The saturation field of the spin-(1, 3/2) Heisenberg bond-alternating chain with three-site exchange

Each cell n ∈ ℤ has spins aₙ and bₙ of lengths 1 and 3/2 (ħ = 1), and

H = H₀ − h Sᶻ_total, with H₀ = Σₙ [aₙ·bₙ + 0.5 bₙ·aₙ₊₁ − 0.1 ({aₙ·bₙ, bₙ·aₙ₊₁} + {bₙ·aₙ₊₁, aₙ₊₁·bₙ₊₁})],

where braces are an anticommutator. Bracket h_sat, the least h at which the polarized state is a ground state.

Bounds and percentage ranges are rounded outwards (lower ends down, upper ends up). Excesses come from the printed numbers.

The polarized state has ⟨H₀⟩ = 3/2 + 0.5 × 3/2 − 2 × 0.1 × 9/2 = 1.35 per cell. A magnon (one spin lowered by a step) of momentum k costs an eigenvalue of h + T, where the Hermitian matrix T has

T_aa = −0.9 − 0.3 cos k, T_bb = −0.5 − 0.3 cos k, T_ab = √6 (0.325 + 0.075 e^(−ik)).

With u = cos k, det(h + T) = h² − 0.6uh − 1.4h + 0.09u² + 0.1275u − 0.2175. This is h(h − 2) at k = 0 and h² − 0.8h − 0.255 at k = π. Over all k, the largest root in h occurs at k = 0. Below it a magnon lowers the energy, so h_sat ≥ h₁ = 2, where det(h + T) = 0.09(u − 1)(u − 131/12).

N magnons that change H₀ by E prove h_sat ≥ −E/N. A site named twice is lowered twice. On Bloch sums of the magnon pairs a₁a₁, a₁b₁, a₁a₂ and b₁a₂ with momentum 0, H₀ changes by [[−2.7, 0.475√6, −0.3, 0.225√6], [0.475√6, −1.1, 0.175√6, −0.65], [−0.3, 0.175√6, −2.25, 0.425√6], [0.225√6, −0.65, 0.425√6, −1.6]], with lowest level at most −4.0616, so h_sat ≥ 2.0308, above h₁. Each row below limits the span from the first magnon to the last, in sites ordered a₁, b₁, a₂, …, which cramps the larger N.

N | greatest span | states | momentum | mean span | h_sat ≥ | above h₁?
2 | 48 | 98 | 0 | 1.2 | 2.3842 | yes
3 | 24 | 649 | 0 | 2.5 | 2.5226 | yes
4 | 12 | 884 | 0 | 3.8 | 2.5922 | yes
5 | 8 | 856 | 0 | 4.9 | 2.6350 | yes
6 | 6 | 605 | 0 | 5.0 | 2.5710 | yes

The five magnons favour a₁a₂a₂a₃a₃ (5.1%), a₁a₁a₂a₂a₃ (3.7%) and a₁a₁a₂a₃a₃ (2.8%), with the rest spread over other configurations. A matrix-product state of bond dimension 16 has ⟨H₀⟩ ≤ −3.36431 and ⟨Sᶻ⟩ ≥ 0.84251 per cell, which gives h_sat ≥ (1.35 + 3.36431)/(2.5 − 0.84251) ≥ 2.8442.

From above, H is the sum of the translates of

K = (1/2) (a₁·b₁ + a₂·b₂ + b₁·a₂) − (1/10) ({a₁·b₁, b₁·a₂} + {b₁·a₂, a₂·b₂}) − h[(1/2) (aᶻ₁ + aᶻ₂ + bᶻ₁ + bᶻ₂)],

whose polarized state lies below all its states with 1, 2, 3 and 4 magnons beyond h ≈ 2.100, 3.140, 3.3653 and 2.987 respectively (no larger number needs more than the highest of these), so h_sat ≤ 3.366. Longer runs of sites, and added terms that cancel between translates, give these upper bounds:

best cluster tried of each length | equal shares | best terms added | excess over 2.8442 | time
a₁…b₂ | 3.366 | 2.929 | 3.0% | 0.1 s
a₁…a₃ | 3.355 | 2.887 | 1.5% | 0.5 s
a₁…b₃ | 3.144 | 2.882 | 1.3% | 9 s

So 2.8442 ≤ h_sat ≤ 2.882, which exceeds h₁ by 42.2 to 44.1%. The lower bound comes from the matrix-product state, and the upper from the row a₁…b₃, by separate certificates that are not printed.

With coupling g on {aₙ·bₙ, bₙ·aₙ₊₁} + {bₙ·aₙ₊₁, aₙ₊₁·bₙ₊₁}, and 2, 3 and 4 magnons kept within spans of only 32, 16 and 10 sites, which can understate or hide their binding:

g | h₁ | reached at | from 2 to 4 magnons | best upper bound on a₁…a₃
−0.05 | 2.875 | k = 0 | 2.9297 (N = 3) | 2.9951
−0.15 | 1.125 | k = 0 | 2.3734 (N = 4) | 2.9417
−0.2 | 121/480 ≈ 0.2521 | k ≈ 0.088π | 2.1969 (N = 4) | 3.0507